Hydrogen in a spherical cavity: Temple and Lehmann bounds

In atomic units, H = −½∇² − 1/r acts in the 3D continuum region r < 15, with ψ = 0 at r = 15. Enclose E, the lowest level with ℓ = 2. Levels are counted within that sector.

Bounds, including intermediate ones, are rounded outwards (lower ones down, upper ones up). Gaps and percentages come from the printed numbers.

If E < ρ ≤ E₂, the second level, then (H − E)(H − ρ) ≥ 0. That gives Temple's E ≥ ⟨H⟩ − variance/(ρ − ⟨H⟩) whenever ⟨H⟩ < ρ. Removing the wall at r = 15 lowers every level, to the Coulomb level n = 2 + 2 = 4, so E₂ ≥ −1²/(2·4²) = −0.03125. A share 0.55 of the kinetic energy holds −1/r above its level n = 3, −(1/18)/0.55. The other 0.45 sees the empty cavity, whose second level exceeds 0.1838, so E₂ ≥ 0.45·0.1838 − (1/18)/0.55 ≥ −0.01831. The tangent 1/r ≤ (21/8)/r² + 2/21 turns the empty cavity's Bessel order 5/2 into 1. That function's second positive zero exceeds 7.015, so E₂ ≥ 7.015²/450 − 2/21 ≥ 0.01411. Rounding down, take ρ = 0.014.

Put r = 15x and write the radial function as r² f(x). On 0 < x < 1,
  Hf = [−x f″ − 6f′ − 30f]/(450x).
The measure is x⁶ dx, and f needs f(1) = 0. The first three basis functions are
  f₁ = 1 − x,  Hf₁ = −(4/75)/x + 1/15
  f₂ = x − x²,  Hf₂ = −(1/75)/x − 8/225 + (1/15)x
  f₃ = x² − x³,  Hf₃ = −7/225 − (1/75)x + (1/15)x²
i, j | ⟨fᵢ, fⱼ⟩ | ⟨fᵢ, Hfⱼ⟩ | ⟨Hfᵢ, Hfⱼ⟩
1, 1 | 1/252 | −1/12600 | 11/590625
1, 2 | 1/360 | −1/37800 | 271/14175000
2, 2 | 1/495 | 1/113400 | 38/1771875
1, 3 | 1/495 | 0 | 19/945000
2, 3 | 1/660 | 23/891000 | 101/4252500
3, 3 | 1/858 | 17/445500 | 181/6682500

Alone, f₁ has ⟨H⟩ = −1/50 ≈ −0.0200 and variance 0.004293. Subtracting 0.004293/0.034 ≈ 0.1263 gives E ≥ −0.147.
The 2×2 secular equation 4725ε² − 340ε − 22 = 0 has roots −0.041161 and 0.11312 (rounded up), so E ≤ −0.041161. Lehmann's vector, which maximizes the Temple bound, is near
  f = 4f₁ − 3f₂ = 4 − 7x + 3x²,
  Hf = −(13/75)/x + 28/75 − (1/5)x,
with ⟨H⟩ = −77/2080 ≈ −0.0370 and variance 7.732e-4. Subtracting 7.732e-4/0.051 ≈ 0.0152 gives E ≥ −0.0522.
The 3×3 secular equation 7087500ε³ − 2450250ε² − 11550ε + 5291 = 0 has roots −0.045797, 0.047366 and 0.34415 (rounded up), so E ≤ −0.045797. Lehmann's vector is near
  f = 9f₁ − 14f₂ + 6f₃ = 9 − 23x + 20x² − 6x³,
  Hf = −(22/75)/x + 41/45 − (76/75)x + (2/5)x²,
with ⟨H⟩ = −16159/372690 ≈ −0.04336 and variance 3.235e-4. Subtracting 3.235e-4/0.05736 ≈ 0.00564 gives E ≥ −0.04900.

More polynomials close the gap, which is given relative to Δ = E₂ − E ≈ 0.0873:
functions | Ritz upper | Temple with Ritz's vector | Lehmann lower | gap/Δ | seconds
1 | −0.01 | −0.15 | −0.15 | 1.6 | 0.002
2 | −0.041 | −0.071 | −0.052 | 0.13 | 0.002
3 | −0.0457 | −0.0550 | −0.0487 | 0.034 | 0.003
4 | −0.04656 | −0.04813 | −0.04724 | 0.0078 | 0.004
6 | −0.0466424 | −0.0466507 | −0.0466462 | 4.4e-5 | 0.006
8 | −0.0466425816 | −0.0466425910 | −0.0466425856 | 4.6e-8 | 0.009

The lower bound that each floor gives, with three functions (the last is min Hψ/ψ for a polynomial with one node):
floor | ρ | Lehmann
free atom | −0.03125 | −0.06119
shared kinetic energy | −0.01831 | −0.05342
inverse-square tangent | 0.01411 | −0.04860
local energy | 0.0406 | −0.04675
At ρ = 0.014, raising the lower bound from −0.0487 to −0.0466425856 closes 69% of the 3-function gap.

Local-energy bounds on the lowest level at four values of ℓ:
ℓ | lower | upper
0 | −0.500000 | −0.499999
1 | −0.124772 | −0.124771
2 | −0.046643 | −0.046642
3 | 0.002716 | 0.002717
So E lies above the lowest levels of ℓ = 0 and 1, and below every level of ℓ = 3.